Free energy of the ternary alloy on the square lattice

The infinite square lattice has a site at each integer (x,y). Bonds join sites that differ by (1,0) or (0,1). Each site holds an atom a, b or c, at equal chemical potentials. aᵢ is 1 if site i holds a, [ab]ᵢⱼ is 1 if the two sites hold one a and one b, both are otherwise 0, and so on. The Boltzmann weight has a factor (7/8)^([ab]ᵢⱼ) · (1/3)^([ac]ᵢⱼ) · (3/4)^([bc]ᵢⱼ) for each bond. Z sums these weights on a box of N sites with free boundaries. Bound p = lim (ln Z)/N, which is −βf per site.

Bounds are rounded outwards (lower ones down, upper ones up). Gaps and percentages come from the printed numbers, unless stated otherwise.

Give the states a, b, c independent probabilities (2/5, 8/15, 1/15) on every site. By Gibbs–Bogoliubov, p is at least any state's entropy plus its mean log weight, here 0.8823 + (64/75) ln(7/8) + (8/75) ln(1/3) + 0.1422 ln(3/4), so p ≥ 0.6102.

Order the sites by y, then x, and write the weight as a product of one factor W per site, which depends on that site and on a few earlier ones, its shield. Summing over the last site turns its W into a number R(shield), and so on backwards, so each site multiplies Z by between min R and max R. Moving a positive factor from some sites in one W to their translates in another leaves p unchanged, and can make R more even. Site 0 is the origin, and its shield is the first k of 1, 2, … = (−1,0), (0,−1), (1,−1), (2,−1), (3,−1), (−2,0), (4,−1), (−3,0).

With nothing moved, only the sites that interact with site 0 matter.
W = (7/8)^([ab]₀₁ + [ab]₀₂) · (1/3)^([ac]₀₁ + [ac]₀₂) · (3/4)^([bc]₀₁ + [bc]₀₂), so R(aa) = 1 + 49/64 + 1/9 = 1081/576, R(ab) = R(ba) = 2×7/8 + 1/4 = 2, R(ac) = R(ca) = 2×1/3 + 21/32 = 127/96, R(bb) = 49/64 + 1 + 9/16 = 149/64, R(bc) = R(cb) = 7/24 + 2×3/4 = 43/24, R(cc) = 1/9 + 9/16 + 1 = 241/144.
Hence 127/96 ≤ e^p ≤ 149/64, and 0.279 ≤ p ≤ 0.846.

At k = 2, move factors from 1 to 0 and 2 to 0.
W = (7/8)^([ab]₀₁ + [ab]₀₂ − 2a₀ + a₁ + a₂) · (1/3)^([ac]₀₁ + [ac]₀₂) · (3/4)^([bc]₀₁ + [bc]₀₂) · (7/5)^(2b₀ − b₁ − b₂), so R(aa) = 1 + 1.149 + 0.085 = 2.234, R(ab) = R(ba) = 0.714 + 1.072 + 0.156 = 1.942, R(ac) = R(ca) = 0.381 + 1.125 + 0.292 = 1.798, R(bb) = 0.510 + 1 + 0.287 = 1.797, R(bc) = R(cb) = 0.272 + 1.050 + 0.536 = 1.858, R(cc) = 0.145 + 1.103 + 1 = 2.248.
Hence, rounding outwards, 1.797 ≤ e^p ≤ 2.248, and 0.586 ≤ p ≤ 0.811.

At k = 3, move factors from 1,2 to 0,3; 1 to 0 and 2 to 0.
W = (7/8)^([ab]₀₁ + [ab]₀₂) · (1/3)^([ac]₀₁ + [ac]₀₂) · (3/4)^([bc]₀₁ + [bc]₀₂) · (5/6)^([ac]₀₃ − [ac]₁₂) · (7/6)^(2a₀ − a₁ − a₂) · (5/4)^(2b₀ − b₁ − b₂). The 27 sums run from R(bca) = 0.3176 + 0.9375 + 0.5000 ≈ 1.755 to R(ccb) = 0.151 + 0.879 + 1 = 2.030.
Hence, rounding outwards, 1.755 ≤ e^p ≤ 2.031, and 0.562 ≤ p ≤ 0.709.

Next, arbitrary moved factors are optimized for each side separately, the lower one by a local search. The upper bound is then the Markov entropy decomposition, which replaces the entropy per site by that of a site given its shield. Gaps are relative to Δ = p − 0.4231, the gain over uniformly random states, which is 0.225 at the midpoint of the best bounds.
k | shield states | p ≥ | p ≤ | gap/Δ | time
2 | 9 | 0.622 | 0.696 | 33% | 0.2 s
3 | 27 | 0.641 | 0.659 | 8.0% | 0.2 s
4 | 81 | 0.6456 | 0.6510 | 2.4% | 0.2 s
5 | 243 | 0.6462 | 0.6505 | 1.9% | 0.3 s
6 | 729 | 0.6474 | 0.6488 | 0.62% | 0.7 s
7 | 2,187 | 0.64759 | 0.64858 | 0.44% | 3 s
8 | 6,561 | 0.64787 | 0.64822 | 0.16% | 41 s

Adding (1,−1) at k = 3 divides the gap by 4.1, while adding (3,−1) at k = 5 removes 20% of it. The Bethe approximation, 0.6457, lies 0.96% of Δ below the best lower bound. At k = 5, the upper bound is 0.846 with nothing moved, 0.6957 with one-site factors, 0.6514 with pairs and 0.6505 with triples, as with all factors. Leaving one site that doesn't interact with site 0 out of the k = 5 shield raises the unrounded upper bound by these shares of Δ: (1,−1) 20%, (2,−1) 3.7%, (3,−1) 0.22%.

The local distribution that attains the k = 8 upper bound has, uncertified, ⟨[ab]ᵢⱼ⟩ = 0.348, ⟨[ac]ᵢⱼ⟩ = 0.045 and ⟨[bc]ᵢⱼ⟩ = 0.147, against 0.427, 0.053 and 0.071 in the product state. With the weight (3/4)^([bc]ᵢⱼ) changed to w^([bc]ᵢⱼ), w = 5/7 gives p ≤ 0.63520 and w = 63/80 gives p ≤ 0.66400. As p is convex in ln w, with slope 2⟨[bc]ᵢⱼ⟩, chords to p ≥ 0.64787 prove 0.129 ≤ ⟨[bc]ᵢⱼ⟩ ≤ 0.166, averaged over bonds.